Twelve strictly correlated electrons in a harmonic dot

In the continuous plane, twelve electrons have the angle-averaged density ρ of oscillator orbitals of unit length, with four internal states. By radial nodes and angular momentum, the occupations are 4 in (0, 0) and 8 in (0, 1). Pairs at distance d repel with w = exp(−d/2)/d. V is the least mean repulsion of any plan, a joint distribution of the 12 positions with density ρ.

Bounds on V are rounded outwards (lower ones down, upper ones up), and percentages come from the printed numbers unless stated otherwise.

A first bound uses only ∫r²ρ = 4·1 + 8·2 = 20. As Σ_{i<j} d² = 12Σ|r_i|² − |Σr_i|², the mean d² of the 66 pairs is at most (2/11)·20 ≈ 3.64, and since w is falling and convex in d², V is at least 66 times w at that d²: V ≥ 13.3.

Upper bounds. The mean number N(r) within r is 1, 2, … at r = 0.479, 0.663, 0.804, 0.926, 1.04, 1.15, 1.27, 1.39, 1.52, 1.69, 1.93. Cut ρ into 2400 thin annuli of equal weight, deal them into 200 equally likely configurations, optimize each one's angles and rotate it at random. Placing electrons at N(r) = t, 1 + t, 2 + t, … for 0 < t < 1 gives V ≤ 22.543, the zigzag t, 2 − t, 2 + t, 4 − t, 4 + t, … gives 22.460, and annealing the deal gives 22.427 (23 s).

Lower bounds. Suppose w ≥ g = u(r) + u(r′) + Σ_{l≤L} K_l(r, r′) cos lθ at all radii and mutual angles θ, where each kernel K_l is positive semidefinite. Summed over all pairs and self-pairs, its term is a sum of squared multipole moments, which average at least those of ρ (zero for l > 0). So V ≥ 11∫ρu + ½∬ρρK₀ − ½Σ∫ρK_l(r, r). A semidefinite program finds g in 20 radial splines, and interval arithmetic checks it everywhere, lowering it slightly where needed. Gaps to the best plan are relative to its repulsion:
L | unknowns | V ≥ | gap | time | g at r = r′ = 1.2
0 | 210 | 11.257 | 50% | 5 s | 0.126
1 | 420 | 17.743 | 21% | 10 s | 0.249 + 0.189 cos θ
2 | 630 | 20.570 | 8.3% | 9 s | 0.338 + 0.321 cos θ + 0.108 cos 2θ
3 | 840 | 21.769 | 2.9% | 9 s | 0.400 + 0.417 cos θ + 0.182 cos 2θ + 0.062 cos 3θ
4 | 1050 | 22.225 | 0.90% | 12 s | 0.443 + 0.485 cos θ + 0.237 cos 2θ + 0.103 cos 3θ + 0.033 cos 4θ
6 | 1470 | 22.386 | 0.18% | 17 s | 0.481 + 0.545 cos θ + 0.287 cos 2θ + 0.142 cos 3θ + 0.063 cos 4θ + 0.022 cos 5θ + 0.005 cos 6θ
8 | 1890 | no gain | 0.18% | 25 s | 0.481 + 0.545 cos θ + 0.287 cos 2θ + 0.142 cos 3θ + 0.063 cos 4θ + 0.022 cos 5θ + 0.005 cos 6θ
Terms of g under 0.0005 in size are left out.

So 22.386 ≤ V ≤ 22.427. What follows is uncertified. In the best plan, multipole fluctuations account for 7% of the unrounded gap (l = 0), 5% (l = 1), 14% (l = 2), 6% (l = 3) and 9% (l = 4). The rest is any other l, w − g on the plan's pairs, and discretization.

The bound's derivative approximates the Kantorovich potential v = δV/δρ; a trap −v would balance the repulsion. The last three columns are averages over the best plan, for an electron at r and for the count within r:
r | N(r) | ρ | v − v(2.4) | outward force | distance to nearest neighbour | count's variance
0.22 | 0.20 | 1.3 | 4.90 | 0.43 | 0.86 | 0.16
0.38 | 0.61 | 1.4 | 4.78 | 1.1 | 0.85 | 0.24
0.63 | 1.80 | 1.5 | 4.44 | 1.9 | 0.84 | 0.34
0.8 | 2.97 | 1.5 | 4.08 | 2.4 | 0.87 | 0.30
0.95 | 4.21 | 1.4 | 3.68 | 2.9 | 0.85 | 0.29
1.1 | 5.54 | 1.3 | 3.22 | 3.3 | 0.86 | 1.36
1.2 | 6.43 | 1.2 | 2.89 | 3.3 | 0.87 | 0.40
1.4 | 8.10 | 0.88 | 2.23 | 3.2 | 0.94 | 0.58
1.5 | 8.84 | 0.74 | 1.92 | 3.0 | 0.98 | 0.89
1.7 | 10.05 | 0.48 | 1.35 | 2.6 | 1.0 | 0.26
2.1 | 11.43 | 0.15 | 0.471 | 1.8 | 1.3 | 0.26
2.4 | 11.82 | 0.050 | 0 | 1.3 | 1.5 | 0.15

How closely the rounded series for g follow w at r = r′ = 1.2 (rounded and not yet lowered, they can slightly exceed it):
θ | w | L = 1 | L = 2 | L = 4 | L = 8
15° | 2.729 | 0.432 | 0.742 | 1.206 | 1.394
30° | 1.180 | 0.413 | 0.670 | 0.965 | 1.041
45° | 0.688 | 0.383 | 0.565 | 0.680 | 0.687
60° | 0.457 | 0.344 | 0.445 | 0.448 | 0.453
75° | 0.330 | 0.298 | 0.328 | 0.307 | 0.326
90° | 0.252 | 0.249 | 0.230 | 0.239 | 0.252
105° | 0.203 | 0.200 | 0.161 | 0.202 | 0.202
120° | 0.170 | 0.155 | 0.124 | 0.169 | 0.170
150° | 0.135 | 0.085 | 0.114 | 0.125 | 0.135
180° | 0.125 | 0.060 | 0.125 | 0.125 | 0.127

Each program's dual is a relaxed pair distribution. In any plan 12 + 2⟨Σ_{i<j} cos lθ⟩ is a mean square, but these distributions need to keep it nonnegative only for l ≤ L:
l | L = 1 | L = 2 | L = 4 | L = 8 | plan
1 | 0.5 | 0.1 | 0.2 | 0.3 | 0.3
2 | −115 | 1.6 | 0.3 | 0.4 | 0.2
3 | 44 | −105 | 2.9 | 0.5 | 0.7
4 | 125 | 54 | 6 | 9 | 7
5 | −37 | 23 | −60 | 2.8 | 2.3
6 | −82 | 100 | 77 | 1.1 | 1.5

Some of the plan's configurations, as radii and angles from the outermost, with their repulsion before rounding:
2.0 at 0°, 1.9 at 108°, 1.7 at 293°, 1.6 at 172°, 1.5 at 232°, 1.0 at 28°, 1.0 at 76°, 0.93 at 331°, 0.89 at 133°, 0.78 at 269°, 0.75 at 199°, 0.16 at 45°: repulsion 22.2
2.2 at 0°, 1.9 at 116°, 1.7 at 293°, 1.4 at 179°, 1.4 at 234°, 1.1 at 30°, 1.1 at 79°, 0.97 at 336°, 0.86 at 135°, 0.77 at 277°, 0.62 at 203°, 0.27 at 38°: repulsion 22.1
2.7 at 0°, 1.6 at 178°, 1.5 at 102°, 1.5 at 230°, 1.3 at 51°, 1.3 at 317°, 1.1 at 271°, 0.99 at 6°, 0.95 at 141°, 0.66 at 203°, 0.57 at 81°, 0.35 at 312°: repulsion 22.2
2.1 at 0°, 1.8 at 173°, 1.5 at 266°, 1.4 at 87°, 1.3 at 311°, 1.2 at 222°, 1.2 at 42°, 1.1 at 130°, 0.82 at 354°, 0.71 at 179°, 0.52 at 271°, 0.41 at 80°: repulsion 22.9
2.5 at 0°, 1.7 at 172°, 1.4 at 90°, 1.3 at 267°, 1.3 at 313°, 1.3 at 222°, 1.2 at 43°, 1.0 at 132°, 0.90 at 358°, 0.65 at 185°, 0.46 at 282°, 0.46 at 74°: repulsion 22.5